Random springs in a harmonic sawtooth chain: the zero-point energy

Atoms of mass 1 on the infinite sawtooth chain (a base chain of A sites, with a tip B joined to both ends of each base bond) have one displacement x each. An A site (1/2 of all) has 2 tip bonds and 2 base bonds, and a B site has 2 tip bonds. A bond costs ½K(x_i − x_j)², with K = 1 (tip) and 2 (base), and each site has a tether x². Independently, with probability 2/3, each tip bond has its stiffness multiplied by 3.
Bound the quantum ground-state energy per atom, e, with ħ = 1.

Bounds and ranges, including those in percent, are rounded outwards (lower ends down, upper ends up). Gaps and other percentages come from the printed bounds.

Let ξ = 1 or 3 be the factor on a tip bond's stiffness, so that ξ_k = ⟨ξᵏ⟩ = 7/3, 19/3, 55/3, 163/3. With D the force-constant matrix in mass-weighted coordinates, e = ½ tr √D per atom. This is 1.182409 to 1.182410 if every ξ = 1, and 1.516881 to 1.516882 if every ξ = 3. It is jointly concave in the ξ's and, as a trace norm, jointly convex in their square roots. By Jensen's inequality, the uniform crystal with ξ = 7/3 gives e ≤ 1.4167, and that with ξ = 2.214 ≤ ⟨√ξ⟩² gives e ≥ 1.3977. Raising one ξ lowers D^(−1/2), and with it the slope of e in any other, so e is also concave in the probability. Two pure domains thus give e ≥ 1/3 × 1.182409 + 2/3 × 1.516881 ≥ 1.4053.

At most μ₀ = 1 mode per atom can have ω > 0. The moments μ_k = tr Dᵏ per atom are sums over closed walks on the springs. Staying on one has the weight K(1/m_i + 1/m_j), and stepping to another at the same atom ±K/m (a tether is a spring with one end fixed). Using one tip bond j times brings a factor ξ_j:
μ₁ = 4 + 2ξ₁ = 26/3
μ₂ = 24 + 16ξ₁ + 4ξ₂ + 2ξ₁² = 878/9
μ₃ = 184 + 144ξ₁ + 48ξ₂ + 18ξ₁² + 8ξ₃ + 12ξ₁ξ₂ = 1246
μ₄ = 1568 + 1472ξ₁ + 512ξ₂ + 192ξ₁² + 128ξ₃ + 160ξ₁ξ₂ − 16ξ₁³ + 16ξ₄ + 32ξ₁ξ₃ + 18ξ₂² + 4ξ₁²ξ₂ = 50690/3

Now 2e sums ω over the modes, and μ_k sums ω²ᵏ. By Hölder's inequality, e ≤ ½√(μ₀μ₁) ≤ 1.4720 and e ≥ ½√(μ₁³/μ₂) ≥ 1.2915. Polynomials that are nonnegative for ω ≥ 0 and have no odd power beyond ω, summed over the modes, do better:
(ω − 2)²(ω − 4)²(ω² + 12ω + 44) = ω⁶ − 48ω⁴ + 1200ω² − 3456ω + 2816 ≥ 0, so 6912e ≤ 2816μ₀ + 1200μ₁ − 48μ₂ + μ₃, or e ≤ 1.4149.
ω(ω − 3)²(ω − 4)²(61ω³ + 854ω² + 4309ω + 8232) = 61ω⁸ − 3194ω⁶ + 64621ω⁴ − 762480ω² + 1185408ω ≥ 0, so 2370816e ≥ 762480μ₁ − 64621μ₂ + 3194μ₃ − 61μ₄, or e ≥ 1.3721.

Such polynomials with n double roots need the moments up to μ_2n, and the best roots are Gauss nodes. The moments are exact, from an expansion in the fluctuations of ξ with the listed number of terms.
n | μ_2n/μ_(2n−1) | terms | e ≥ | e ≤ | gap/upper bound | seconds from n − 1 to n
2 | 13.6 | 62 | 1.3899 | 1.4130 | 1.6% | 0.003
3 | 14.3 | 190 | 1.4045 | 1.4096 | 0.36% | 0.005
4 | 14.6 | 524 | 1.40809 | 1.40901 | 0.065% | 0.007
5 | 14.8 | 1374 | 1.408737 | 1.408944 | 0.015% | 0.01
6 | 14.9 | 3478 | 1.408894 | 1.408933 | 0.0028% | 0.03
7 | 15.0 | 8600 | 1.408922 | 1.408931 | 0.00064% | 0.07
In all, 1.408922 ≤ e ≤ 1.408931.

The random mixture lies 0.251% to 0.252% above two pure domains. At other probabilities, with n = 13:
probability | μ₁ | μ₂ | e ≥ | e ≤ | excess over domains
0.1 | 6.4 | 53.28 | 1.217279 | 1.217280 | 0.116% to 0.118%
0.25 | 7 | 64.5 | 1.268997 | 1.268998 | 0.234% to 0.235%
0.5 | 8 | 84 | 1.353617 | 1.353618 | 0.294% to 0.295%
0.75 | 9 | 104.5 | 1.436253 | 1.436254 | 0.208% to 0.209%
0.9 | 9.6 | 117.28 | 1.484872 | 1.484873 | 0.096% to 0.098%